Band minimum with Rashba spin–orbit coupling, in a hexagonal lattice with plane group p31m

A spin-½ particle in the infinite plane has H = p² + 0.5 p₁σy − 0.5 p₂σx + V, where p₁ and p₂ are the components of −i∇ along ∇x and across it (on the side of ∇y), and

V = −0.3 C₁ − 0.3 C₂ − 0.2 C₃
C₁ = cos x + cos y + cos(x − y)
C₂ = sin(2x − y) − sin(x − 2y) − sin(x + y)
C₃ = cos 3x + cos 3y + cos(3x − 3y)

The coordinates are the phases bᵢ·r of the cell's reciprocal basis, so ∇² = ∂x² + ∂x∂y + ∂y², with energies in units of ħ²b₁²/2m. Reciprocal vectors G = (h, j) have integer entries, and |G|² = h² + hj + j². Bound its least energy E₁ over all Bloch vectors.

Bounds are rounded outwards (lower ones down, upper ones up), and squared distances are rounded up. Percentages come from the printed numbers.

Term by term V ≥ −(0.3×3 + 0.3×3 + 0.2×3) = −2.4, and subdividing the cell proves V ≥ v = −1.51. First bound E₀, the least energy of p² + V, whose eigenfunction is positive and so fully symmetric.

function | t = p² | mean square
f₁ = 1 | 0 | 1
f₂ = cos x + cos y + cos(x − y) | 1 | 3/2
f₃ = cos(2x − y) + cos(x − 2y) + cos(x + y) | 3 | 3/2
f₄ = sin(2x − y) − sin(x − 2y) − sin(x + y) | 3 | 3/2
f₅ = cos 2x + cos 2y + cos(2x − 2y) | 4 | 3/2
f₆ = cos(3x − 2y) + cos(3x − y) + cos(2x − 3y) + cos(2x + y) + cos(x − 3y) + cos(x + 2y) | 7 | 3
f₇ = sin(3x − 2y) + sin(3x − y) − sin(2x − 3y) − sin(2x + y) − sin(x − 3y) − sin(x + 2y) | 7 | 3
f₈ = cos 3x + cos 3y + cos(3x − 3y) | 9 | 3/2
f₉ = cos(4x − 3y) + cos(4x − y) + cos(3x − 4y) + cos(3x + y) + cos(x − 4y) + cos(x + 3y) | 13 | 3
f₁₀ = cos 4x + cos 4y + cos(4x − 4y) | 16 | 3/2

C₁f₁ = f₂
C₂f₁ = f₄
C₃f₁ = f₈
Vf₁ = −0.3 f₂ − 0.3 f₄ − 0.2 f₈
C₁f₂ = (3/2) f₁ + f₂ + f₃ + (1/2) f₅
C₂f₂ = (1/2) f₇
C₃f₂ = (1/2) f₅ + (1/2) f₆ + (1/2) f₉ + (1/2) f₁₀
Vf₂ = −0.45 f₁ − 0.3 f₂ − 0.3 f₃ − 0.25 f₅ − 0.1 f₆ − 0.15 f₇ − 0.1 f₉ − 0.1 f₁₀

Orthogonal to f₁ and f₂, p² + V ≥ t + v ≥ 3 − 1.51 = 1.49. So E = −0.244 is a lower bound if the Schur complement of p² + V − E on f₁ and f₂ is nonnegative. Each other function lowers that by at most the product of its couplings over t + v − E, which leaves [[a, b], [b, c]], with
a = 0.244 − 0.135/1.734 − 0.06/7.734 ≥ 0.1583
c = 1.416 − 0.135/1.734 − 0.09375/2.734 − 0.0975/5.734 − 0.03/11.734 − 0.015/14.734 ≥ 1.2832
b = −0.45
As a > 0 and ac ≥ b², E₀ ≥ −0.244. From above, f₁ + u f₂ has energy (−0.9 u + 1.05 u²)/(1 + 1.5 u²), and u = 0.35 gives E₀ ≤ −0.157. More functions give −0.21094 ≤ E₀ ≤ −0.21093.

Without V the least energy is min [p² − 0.5 |p|] = −0.0625, so E₁ ≥ −1.5725. Multiplying the minimizing spinor plane wave by that eigenfunction gives E₁ ≤ E₀ − 0.0625 ≤ −0.2734. Completing squares, H = (p₁ + 0.25σy)² + (p₂ − 0.25σx)² − 0.125 + V. A gauge field, even a matrix one, can't bring the kinetic energy below that of the spinor's modulus, so this diamagnetic inequality gives E₁ ≥ E₀ − 0.125 ≥ −0.3360. Or give a share s of p² to the spin terms and the rest to V, and add the two parts' least energies. These rows include the best of s = 0.1, 0.2, …, 0.9:

s | spin part ≥ | lattice part ≥ | E₁ ≥
0.2 | −0.3125 | −0.2608 | −0.5733
0.4 | −0.1563 | −0.3338 | −0.4901
0.6 | −0.1042 | −0.4452 | −0.5494

V's symmetries, with the spin turned to match, and time reversal leave 1/12 of the zone, a triangle with corners Γ = (0, 0), M = (1/2, 0) and K = (1/3, 1/3). Keep 218 spinor waves, and use H ≥ p² − 0.5 |p| − 1.51 on the rest, with |p| ≥ |G| − max |k|, in a Schur complement at energy 0.4, to get a lower matrix. Cut the domain into cells, and let μ be the lower matrix's least eigenvalue at k, which is at most the lowest band there. For any point c, μ − |k − c|² is concave in k, so its least value at the corners bounds the whole cell. With rounded entries, eight triangles give E₁ ≥ −0.3034:

corners | μ there | c | squared distance to c | least difference
Γ, (1/4, 0), (1/12, 1/12) | −0.2641, −0.2975, −0.2904 | (0.19, 0) | 0.0361, 0.0036, 0.0095 | −0.3011
(1/12, 1/12), (1/6, 1/24), (1/6, 1/6) | −0.2904, −0.2951, −0.2976 | (0.16, 0.12) | 0.0101, 0.0057, 0.0026 | −0.3008
(1/6, 1/24), (1/4, 0), (1/6, 1/6) | −0.2951, −0.2975, −0.2976 | (0.21, 0.08) | 0.0051, 0.0048, 0.0057 | −0.3033
(1/6, 1/6), (1/3, 1/12), (1/4, 1/4) | −0.2976, −0.2898, −0.2851 | (0.22, 0.15) | 0.0023, 0.0098, 0.0139 | −0.2999
(1/4, 0), (1/3, 1/12), (1/6, 1/6) | −0.2975, −0.2898, −0.2976 | (0.22, 0.08) | 0.0049, 0.0133, 0.0058 | −0.3034
(1/4, 0), M, (1/3, 1/12) | −0.2975, −0.2679, −0.2898 | (0.32, 0) | 0.0049, 0.0324, 0.0083 | −0.3024
(1/4, 1/4), (1/3, 1/12), K | −0.2851, −0.2898, −0.2657 | (0.33, 0.16) | 0.0073, 0.0057, 0.0307 | −0.2964
(1/3, 1/12), M, K | −0.2898, −0.2679, −0.2657 | (0.33, 0.16) | 0.0057, 0.0273, 0.0307 | −0.2964

Ritz's value at about (0.156, 0.148), found by the bisection below, gives E₁ ≤ −0.297876. The slack is the distance to the best upper bound, as a share of E₀ − E₁ ≈ 0.0869. Now bisect the worst cell repeatedly, each half keeping its parent's bound if that is better. Here the corner values and distances aren't rounded.

method | E₁ ≥ | slack | time
diamagnetic | −0.3360 | 44% | –
sharing, s = 0.4 | −0.4901 | 221% | –
one triangle | −0.3483 | 58% | 37 ms
eight triangles | −0.3029 | 5.8% | 0.4 s
30 triangles | −0.29849 | 0.71% | 2.0 s
120 triangles | −0.297882 | 0.0069% | 9.7 s

So −0.297882 ≤ E₁ ≤ −0.297876. At Γ the band is at least −0.2641, so the minimum isn't there. The spin terms gain between 1.39 and 1.40 times what they do without V. At other couplings:

spin–orbit terms times | E₀ − E₁ | without V | a near-best k
0.5 | [0.0213, 0.0214] | 0.0156 | (0.07, 0.07)
1 | [0.0869, 0.0870] | 0.0625 | (0.16, 0.15)
1.5 | [0.2003, 0.2005] | 0.1406 | (0.25, 0.25)